Sturm sequences for 15 bosons that pair into molecules

Atoms a and molecules b are bosons with a†a + 2b†b = 15, and H = Ub†²b² + δb†b + g(b†a² + h.c.). Enclose the two lowest levels E₀ and E₁ for
  (a) U = −1, δ = −1, g = 1
  (b) U = 2, δ = −3, g = 3
  (c) U = 1, δ = 2, g = 3

Bounds are rounded outwards (lower ones down, upper ones up), and square roots are rounded up. Percentages come from the rounded numbers as printed, and are rounded up.

(a) In the states with k molecules, for k = 0 to 7, H is tridiagonal, and the squared element from k to k + 1 is cₖ = g²(k + 1)(15 − 2k)(14 − 2k). The diagonal is d = (0, −1, −4, −9, −16, −25, −36, −49), and c = (210, 312, 330, 288, 210, 120, 42). With √c ≤ (14.5, 17.7, 18.2, 17, 14.5, 11, 6.5), Gershgorin gives E₀ ≥ −55.5. Gaussian elimination writes H − E as a sum of squares, weighted by the pivots q₀ = d₀ − E and qₖ₊₁ = dₖ₊₁ − E − cₖ/qₖ. By Sylvester's law of inertia, as many are negative as there are levels below E. They are exact fractions, shown rounded:
E | pivots (rounded) | levels below E
−52.9 | 52.90, 47.93, 42.39, 36.12, 28.93, 20.64, 11.09, 0.11 | 0
−52.8 | 52.80, 47.82, 42.28, 35.99, 28.80, 20.51, 10.95, −0.04 | 1
−44.4 | 44.40, 38.67, 32.33, 25.19, 16.97, 7.02, −8.68, 0.24 | 1
−44.3 | 44.30, 38.56, 32.21, 25.05, 16.80, 6.80, −9.34, −0.20 | 2
So −52.9 < E₀ < −52.8 and −44.4 < E₁ < −44.3. E₁ − E₀ is 8.5 to within 1.2%.

(b) The diagonal is d = (0, −3, −2, 3, 12, 25, 42, 63), and c = (1890, 2808, 2970, 2592, 1890, 1080, 378). With √c ≤ (43.5, 53, 54.5, 51, 43.5, 32.9, 19.5), Gershgorin gives E₀ ≥ −109.5.
E | pivots (rounded) | levels below E
−91 | 91.00, 67.23, 47.23, 31.12, 19.71, 20.12, 79.32, 149.23 | 0
−90 | 90.00, 66.00, 45.45, 27.66, 8.29, −112.97, 141.56, 150.33 | 1
−53 | 53.00, 14.34, −144.82, 76.51, 31.12, 17.27, 32.46, 104.36 | 1
−52 | 52.00, 12.65, −171.91, 72.28, 28.14, 9.83, −15.86, 138.83 | 2
So −91 < E₀ < −90 and −53 < E₁ < −52. E₁ − E₀ is 38 to within 2.7%.

(c) The diagonal is d = (0, 2, 6, 12, 20, 30, 42, 56), and c = (1890, 2808, 2970, 2592, 1890, 1080, 378). With √c ≤ (43.5, 53, 54.5, 51, 43.5, 32.9, 19.5), Gershgorin gives E₀ ≥ −101.5.
E | pivots (rounded) | levels below E
−84 | 84.00, 63.50, 45.78, 31.12, 20.72, 22.78, 78.60, 135.19 | 0
−83 | 83.00, 62.23, 43.88, 27.31, 8.09, −120.66, 133.95, 136.18 | 1
−47 | 47.00, 8.79, −266.55, 70.14, 30.05, 14.10, 12.39, 72.49 | 1
−46 | 46.00, 6.91, −354.19, 66.39, 26.96, 5.88, −95.56, 105.96 | 2
So −84 < E₀ < −83 and −47 < E₁ < −46. E₁ − E₀ is 37 to within 2.8%.